Quantum Max Cut on a graph with 9 vertices and 15 edges

On 9 qubits, hᵢⱼ = (1 − SWAPᵢⱼ)/2 projects on a singlet. Bound the top eigenvalue λ of Σ hᵢⱼ over the 15 edges 1–2, 1–4, 1–5, 2–3, 2–4, 3–4, 3–8, 4–5, 5–6, 5–7, 6–7, 6–9, 7–8, 7–9, 8–9.

Bounds are rounded outwards (lower ones down, upper ones up). Percentages come from the printed bounds, and the share of λ that the matching achieves is rounded down.

Any state's score bounds λ from below. A maximum cut, {1,3,5,7,9} | {2,4,6,8}, misses 1–5, 2–4, 5–7, 7–9, and scores 11/2 as a product state. Singlets on the matching 1–4, 3–8, 5–7, 6–9 leave 1/4 on the other edges, and score 4 + 11/4 = 6.75.

From above, a star of d edges has Σh ≤ (d+1)/2, so the positive parts of 2⟨h⟩ − 1 form a fractional matching. Its dual, yᵢ + yⱼ ≥ 1 with y = 1/2 on every vertex, gives λ ≤ (15 + 4.5)/2 = 9.75.

Squares of Hermitian operators are nonnegative, and expand by h² = h and {hᵢⱼ, hᵢₖ} = (hᵢⱼ + hᵢₖ − hⱼₖ)/2. Images are under (1 6)(2 9)(3 8)(4 7).
  (7 − 5h₁₂ − 3(h₁₄ + h₁₅))² = 49 − 30h₁₂ − 21(h₁₄ + h₁₅) − 7.5(h₂₄ + h₂₅) − 4.5h₄₅, weight 4, 2 images
  (4 − 3h₁₂ − 2(h₂₃ + h₂₄))² = 16 − 9h₁₂ − 7(h₂₃ + h₂₄) − 3(h₁₃ + h₁₄) − 2h₃₄, weight 10, 2 images
  (8 − 3h₂₃ − 5h₃₄ − 4h₃₈)² = 64 − 25.5h₂₃ − 37.5h₃₄ − 32h₃₈ − 7.5h₂₄ − 6h₂₈ − 10h₄₈, weight 4, 2 images
  (4 − (h₁₅ + h₅₆) − 2(h₄₅ + h₅₇))² = 16 − 4.5(h₁₅ + h₅₆) − 8(h₄₅ + h₅₇) − (h₁₄ + h₁₇ + h₄₆ + h₆₇) − 0.5h₁₆ − 2h₄₇, weight 19
  (3 − 2(h₁₂ + h₁₄ + h₂₄))² = 9 − 6(h₁₂ + h₁₄ + h₂₄), weight 7, 2 images
  (3 − 2(h₁₄ + h₁₅ + h₄₅))² = 9 − 6(h₁₄ + h₁₅ + h₄₅), weight 14, 2 images
  (3 − 2(h₂₃ + h₂₄ + h₃₄))² = 9 − 6(h₂₃ + h₂₄ + h₃₄), weight 14, 2 images
The weighted sum is ≥ 0, with constant 2×4×49 + 2×10×16 + 2×4×64 + 19×16 + 2×7×9 + 2×14×9 + 2×14×9 = 2158. Dropping non-edges, each coefficient of −h should reach 256:
  1–2, 6–9: 4×30 + 10×9 + 7×6 = 252, short by 4 each
  1–4, 6–7: 4×21 + 10×3 + 19×1 + 7×6 + 14×6 = 259
  1–5, 5–6: 4×21 + 19×4.5 + 14×6 = 253.5, short by 2.5 each
  2–3, 8–9: 10×7 + 4×25.5 + 14×6 = 256
  2–4, 7–9: 2×4×7.5 + 10×7 + 7×6 + 14×6 = 256
  3–4, 7–8: 10×2 + 4×37.5 + 14×6 = 254, short by 2 each
  3–8: 2×4×32 = 256
  4–5, 5–7: 4×4.5 + 19×8 + 14×6 = 254, short by 2 each
Since h ≤ 1, λ ≤ (2158 + 21)/256 < 8.5118.

Diagonalization certifies 7.68402 ≤ λ ≤ 7.68403. Measured from the lower end, the stars are 27% off and these squares 11%. At level k of a hierarchy, a semidefinite program finds the best sum of squares of degree-k polynomials in Paulis or swaps:
  Pauli level 1 (20 moments): λ ≤ 10.2917, 34% off
  swap level 1 (218 moments): λ ≤ 7.9876, 4.0% off
  Pauli level 2 (218 moments, 0.1 s): λ ≤ 7.8936, 2.7% off
  swap level 1 plus products of two edges (746 moments, 0.9 s): λ ≤ 7.68403, <0.001% off

Uncertified ⟨h⟩ at swap level 1 (in brackets, the top eigenstate), for one edge of each symmetry class: 0.83 (0.77) on 1–2, 0.34 (0.50) on 1–4, 0.49 (0.42) on 1–5, 0.52 (0.49) on 2–3, 0.29 (0.21) on 2–4, 0.61 (0.72) on 3–4, 0.67 (0.50) on 3–8, 0.58 (0.47) on 4–5. The relaxation puts 12.213 on the 36 pairs within {1…9}, where a total spin ≥ 1/2 allows (9 − 1)(9 + 3)/8 = 12. That constraint alone gives 7.9320, closing 18% of the gap.

Total spin 9/2 scores 0. For each lower total spin S, the top eigenvalue, and its bound from swap level 1 with ⟨hS²⟩ = S(S+1)⟨h⟩ imposed:
  S = 7/2, irrep [8,1], dimension 9 − 1 = 8: x/2 ≈ 2.882, where x⁴ − 16x³ + 92x² − 223x + 189 = 0; bound 2.945
  S = 5/2, irrep [7,2], dimension 36 − 9 = 27: 5.158; bound 5.368
  S = 3/2, irrep [6,3], dimension 84 − 36 = 48: 6.679; bound 6.991
  S = 1/2, irrep [5,4], dimension 126 − 84 = 42: 7.684; bound 7.923
Only S = 1/2 has a bound reaching λ.

By the printed squares alone, the matching achieves 6.75/8.5118 ≥ 79.3% of λ.